Error bounds on the electric field gradient at Cl in CCl

CCl has a bond of 1.66 Å, with z pointing from C to Cl. Ĥ is the Coulomb Hamiltonian of 11 electrons (12 more are frozen) in 8 orbitals: 5σ² 6σ² 2π⁴ 7σ² 3π¹ of Hartree–Fock (ROHF) in cc-pVTZ, and the 2 virtual combinations closest to the STO-3G space. Its rounded integrals define a finite-basis problem, not the continuum one. Energies are in mEh, with totals counted from E(ROHF) = −497.253 Eh. The spin-averaged Fock levels are 5σ −1194 (78% on Cl), 6σ −780 (53% on Cl), 2π −536/−529, 7σ −490 (72% on C), 3π −127/134 and 8σ 404 (60% on C). Percentages are uncertified weights of orbitals on atoms and, below, of vectors in excitations i → a of the ROHF determinant (only the largest are listed).

ψ is the lowest of 252 ²B₁ states (in C₂v), and A is the electric field gradient at Cl, Σq(3z² − r²)/r⁵ over all other charges q, about that nucleus (in a.u.). Operators are projected on these states. Atomic orbitals are the valence STO-3G functions, projected on the active orbitals and Löwdin-orthogonalized. Enclose ⟨A⟩ in ψ from the means E, a and standard deviations σ, Δ of Ĥ, A in trial states φ: Ritz vectors in the Hartree–Fock determinant's Krylov spaces. A sharp floor under the second level may be used. Bounds are rounded outwards. Widths are taken from the printed bounds; other table entries, intermediate steps and diagnostics use unrounded values.

As an exception, ratios quoted in the text come from the printed numbers. Bounds on sin θ are rounded up, and the worst-case cos θ down.

The one-electron matrix of A has the rounded eigenvalues −6.83, −0.13, −0.04 (×2), −0.03, 0.03, 2.64, 2.69, and the nuclei and frozen electrons add 0.49. Filling the unrounded ones from either end with 6 up spins and 5 down spins gives A₋ = −13.7 ≤ A ≤ A₊ = 11.1. Shell by shell, ROHF gives 0.488 (nuclei and frozen electrons) − 2×0.208 (5σ) − 2×1.808 (6σ) + 4×2.380 (2π) − 2×2.003 (7σ) + 0.197 (3π) ≈ 2.17. The determinant's Δ² = 2×2.38² (7σ → 8σ) + 2×2.27² (6σ → 8σ) + 2×0.889² (2π → 3π) + 2×0.613² (5σ → 8σ) + 0.775² (2π → 3π) ≈ 5.0², and its σ² = 249² is 17% 2π 7σ → 3π 8σ, 12% 7σ² → 8σ² and 11% 6σ 2π → 3π 8σ. The second ²B₁ level (89% 2π → 3π), rounded down, is β = 236. A verified Cholesky factorization of Ĥ − β plus a rank-one term proves that only ψ lies below it (this step needs the whole matrix, and is not timed below).

Write ψ = φ cos θ + χ sin θ, with χ ⊥ φ. Any admixture of levels above β adds to the spread of φ's energy, so (Temple, Eckart) tan θ ≤ σ/(β − E), which for Krylov 2 is 115.1/(236 + 40.5): at worst, sin θ = 0.385 and cos θ = 0.9229. If B ⪰ 0 has mean b in φ, Cauchy–Schwarz gives ⟨B⟩ ≥ ⟨ψ|B|φ⟩²/b ≥ (b cos θ − Δ sin θ)²/b for a positive bracket (Weinhold). Here a = 2.15 and Δ = 4.827. For B = A + 13.7 the bracket is 15.85×0.9229 − 4.827×0.385 = 12.77, so ⟨A⟩ ≥ −13.7 + 12.77²/15.85 ≈ −3.5. For B = 11.1 − A the bracket is 8.95×0.9229 − 4.827×0.385 = 6.40, so ⟨A⟩ ≤ 11.1 − 6.40²/8.95 ≈ 6.6.

The same steps for each trial state, with the milliseconds taken to find it, give:
φ | dimension | ms | E | σ | a | Δ | sin θ ≤ | lower | upper
ROHF | 1 | <0.1 | 0.0 | 249 | 2.17 | 4.95 | 0.726 | −10.4 | 10.4
Krylov 2 | 2 | 0.2 | −40.5 | 115 | 2.15 | 4.83 | 0.385 | −3.5 | 6.6
Krylov 4 | 4 | 0.4 | −49.0 | 45.0 | 2.12 | 4.88 | 0.156 | 0.2 | 3.8
Krylov 6 | 6 | 0.5 | −50.2 | 23.9 | 2.04 | 4.92 | 0.0833 | 1.1 | 3.0
Krylov 8 | 8 | 0.6 | −50.5 | 9.72 | 1.93 | 4.93 | 0.0339 | 1.57 | 2.27
Krylov 12 | 12 | 0.8 | −50.6 | 1.79 | 1.87 | 4.94 | 0.00624 | 1.80 | 1.94
Krylov 16 | 16 | 1 | −50.6 | 0.171 | 1.869 | 4.93 | 0.000598 | 1.863 | 1.876
Krylov 24 | 24 | 2 | −50.6 | 0.00423 | 1.86980 | 4.93 | 1.48×10⁻⁵ | 1.86965 | 1.86996

The ROHF value, 2.170848, is first excluded by Krylov 12, and Krylov 24 proves that correlation in this space lowers ⟨A⟩ by 0.30088 to 0.30120 a.u. ⟨A⟩ is positive, as Krylov 4 is the first to prove. The width at Krylov 24 is 0.10% of 0.301, the distance from ROHF's 2.171 to the uncertified true 1.870.

Diagonalization (uncertified) gives E₀ = −50.59 and ⟨A⟩ = 1.869795, and locates the slack. For some of the trial states, the table compares the bound on sin θ that an exact E₀ would allow with the true value, and then shows what the error χ is made of and how much it changes ⟨A⟩:
φ | E − E₀ | Eckart's √((E − E₀)/(β − E₀)) | true sin θ | χ | unsigned cosine of χ and (A − a)φ | linear term, sin 2θ ⟨χ, Aφ⟩ | ⟨A⟩ − a
Krylov 2 | 10 | 0.19 | 0.12 | 49% doubles | 0.22 | −0.25 | −0.28
Krylov 4 | 1.6 | 0.076 | 0.057 | 68% singles | 0.44 | −0.24 | −0.25
Krylov 6 | 0.42 | 0.039 | 0.030 | 79% singles | 0.58 | −0.17 | −0.17
Krylov 8 | 0.061 | 0.015 | 0.010 | 65% singles | 0.55 | −0.056 | −0.056
Krylov 12 | 0.0023 | 0.0029 | 0.0019 | 53% doubles | 0.053 | −0.0010 | −0.0010

At Krylov 4, the bound on sin θ is 2.7 times the truth: it allows for an error only 287 above E₀, while the root-mean-square excitation is 787.

With Krylov 24's sin θ ≤ 1.48×10⁻⁵, other observables are bounded too:
observable | range | ROHF | a | Δ | lower | upper
spin population of C, n↑ − n↓ on that atom for the largest S_z | [−2, 3] | 0.9344 | 0.955572 | 0.563 | 0.955555 | 0.955589
kinetic energy, ½Σp² over the 11 active electrons (in Eh) | [19.09, 28.11] | 23.4607 | 23.444963 | 1.30 | 23.444923 | 23.445002

Varying C–Cl, with new orbitals, Krylov 24 gives:
C–Cl | β − E | σ | sin θ ≤ | range | a | Δ | lower | upper
1.40 Å | 347 | 0.000698 | 2.02×10⁻⁶ | [−16, 11.7] | 0.358077 | 5.84 | 0.358053 | 0.358101
1.66 Å | 287 | 0.00423 | 1.48×10⁻⁵ | [−13.7, 11.1] | 1.86980 | 4.93 | 1.86965 | 1.86996
1.90 Å | 222 | 0.0238 | 0.000108 | [−12, 10.7] | 2.6490 | 4.20 | 2.6481 | 2.6500
2.20 Å | 152 | 0.0832 | 0.000548 | [−10.8, 10.5] | 3.3045 | 3.50 | 3.3006 | 3.3084
2.70 Å | 80 | 0.759 | 0.00954 | [−9.6, 10.4] | 4.23 | 2.67 | 4.18 | 4.29

So ⟨A⟩ rises at each step from 1.40 Å to 2.70 Å.